Relaxation of a shock in a biased exclusion process with up to 3 particles a site

A particle hops from a site with a to a neighbour with b at rate u(a)v(b) times 2/3 to the right and 1/3 to the left, where u(1…3) = 2, 2, 3 and v(0…2) = 3, 3, 2. Detailed balance makes minus the generator similar to a symmetric H = Σhᵢ on the infinite chain. Bound Δ, the infimum of its positive spectrum over finite changes to the empty chain, the full chain and the kink that is empty on the left and full on the right.

All bounds are rounded outwards (lower ones down, upper ones up). The percentage width comes from the printed bounds, as does the percentage after “more than”, which is rounded up.

By occupations, minus the generator has these nonzero blocks on one bond:
01 10 (and 1 more with this spectrum): [[2,−2], [−4,4]], eigenvalues 0, 6
02 11 20: [[2,−2,0], [−4,6,−2], [0,−4,4]], characteristic polynomial x(x² − 12x + 28), eigenvalues 0, 6 − 2√2, 6 + 2√2
03 12 21 30: [[9,−9,0,0], [−8,14,−6,0], [0,−12,16,−4], [0,0,−18,18]]/3, characteristic polynomial x(9x³ − 171x² + 980x − 1620), eigenvalues 0, 2.88, 6.47, 9.65
13 22 31: [[9,−9,0], [−8,12,−4], [0,−18,18]]/3, characteristic polynomial x(x² − 13x + 38), eigenvalues 0, (13 − √17)/2, (13 + √17)/2
The largest eigenvalue of any block is at most 97/10. The slowest blocks on two bonds are
001 010 100 (and 1 more with this spectrum): [[2,−2,0], [−4,6,−2], [0,−4,4]], characteristic polynomial x(x² − 12x + 28), eigenvalues 0, 6 − 2√2, 6 + 2√2
002 011 020 101 110 200: [[2,−2,0,0,0,0], [−4,8,−2,−2,0,0], [0,−4,6,0,−2,0], [0,−4,0,6,−2,0], [0,0,−4,−4,10,−2], [0,0,0,0,−4,4]], eigenvalues 0, 2, 4, 6, 10, …
3 particles: eigenvalues 0, 1.81, 3.69, 5.07, 5.65, …
4 particles: eigenvalues 0, 1.95, 4.50, 4.86, 6.15, …
5 particles: eigenvalues 0, 1.94, 4.11, 5.37, 6.26, …
6 particles: eigenvalues 0, 1.92, 3.88, 5.81, 6.11, …
133 223 232 313 322 331: [[9,−9,0,0,0,0], [−8,18,−6,−4,0,0], [0,−12,18,0,−6,0], [0,−18,0,27,−9,0], [0,0,−12,−8,24,−4], [0,0,0,0,−18,18]]/3, characteristic polynomial x(x − 9)(x⁴ − 29x³ + 282x² − 1092x + 1400), eigenvalues 0, 2.62, 5.19, 7.53, 9, …

Upper bounds. A lone particle or hole has the band w(1 − (2√2/3)cos k), with w = 6, so Δ ≤ 0.343146. A kink's sector has exactly one zero mode, so by min–max the second level of any truncation is at least Δ. The configurations …0033…, …001233…, …0010233…, …002133…, …0013233… give [[9,−9,0,0,0], [−8,26,−6,−6,−6], [0,−12,30,0,0], [0,−12,0,31,0], [0,−12,0,0,33]]/3, whose lowest level is about 1.31 and whose second is at most 5.97. A droplet, a few particles in the empty chain or holes in the full one, has no zero mode, so its first level counts. It is taken up to translation, at k = 0. Keeping more and more configurations:
sector of | configurations kept | Δ ≤ | seconds, including any abandoned larger truncations
…0033… | 5, 22, 198 | 5.97, 3.12, 1.59 | 0.8
…00133… | 7, 27, 232 | 5.70, 3.35, 1.70 | 0.7
…00233… | 7, 27, 232 | 6.25, 3.52, 1.63 | 0.7
…00200… | 3, 5, 9, 15, 31 | 1.62, 1.02, 0.763, 0.693, 0.669 | 0.04
…00300… | 6, 15, 45, 120, 496 | 2.74, 1.61, 1.14, 1.01, 0.968 | 0.9
…003100… | 10, 31, 122, 441 | 4.22, 2.36, 1.58, 1.34 | 0.9
…33133… | 3, 5, 9, 15, 31 | 2.12, 1.18, 0.817, 0.722, 0.686 | 0.03
…33033… | 6, 15, 45, 120, 496 | 3.42, 1.94, 1.26, 1.08, 1.02 | 0.8
…330233… | 10, 31, 122, 441 | 4.75, 2.80, 1.81, 1.47 | 0.9

Lower bounds. Let εₘ be the least nonzero level of m consecutive terms with open ends. Terms more than 1 apart commute, so their products are ≥ 0, and ‖h‖ ≤ 9.7. Squaring the block and adding its translates, as Knabe did, then gives Δ ≥ (mεₘ − 9.7)/(m − 1), which no length below makes positive. More flexibly, a semidefinite program makes Σᵢⱼhᵢhⱼ/(m − |i − j|) − γΣhᵢ/m + Y⊗1 − 1⊗Y ≥ 0 on the block, where Y acts on the excited states of m − 1 terms, within each class of strings that they connect. Over all translates Y cancels and only distant products are missing, so H² ≥ γH and Δ ≥ γ.
m | largest matrix | εₘ ≥ | particles in it | unknowns in Y | γ | seconds
2 | 12 | 1.811 | 3 | 14 | 0.284 | 0.04
3 | 44 | 1.312 | 6 | 258 | 0.343145 | 0.2
4 | 155 | 1.025 | 6 | – | not run | 0.05
5 | 580 | 0.8599 | 9 | – | not run | 1

What mattered at m = 3. Each version of that inequality is limited by a worst block state (uncertified), whose products at distance 0, 1, … add up to about the best γ, in units of its energy. With Y = 0 it has 33, 47, 20% of its energy on successive terms, whereas Y forces equal shares.
version | % of its energy in the leading parts of h, by particles n on the bond | products by distance | γ
Y = 0 | n = 5: 36, n = 4: 36, n = 3: 28 | 4.628, −4.825, 0.003 | none
no products beyond distance 1 | n = 5: 51, n = 1: 33, n = 3: 7, n = 4: 5, the rest: 4 | 5.617, −5.277 | 0.3398
full | n = 5: 58, n = 1: 42 | 6.000, −5.657, ≈0 | 0.343145

So 0.343145 ≤ Δ ≤ 0.343146, a width of under 0.001% of the upper bound. No kink or droplet has a positive level more than 0.00030% below the lower of the lone particle's and hole's bands.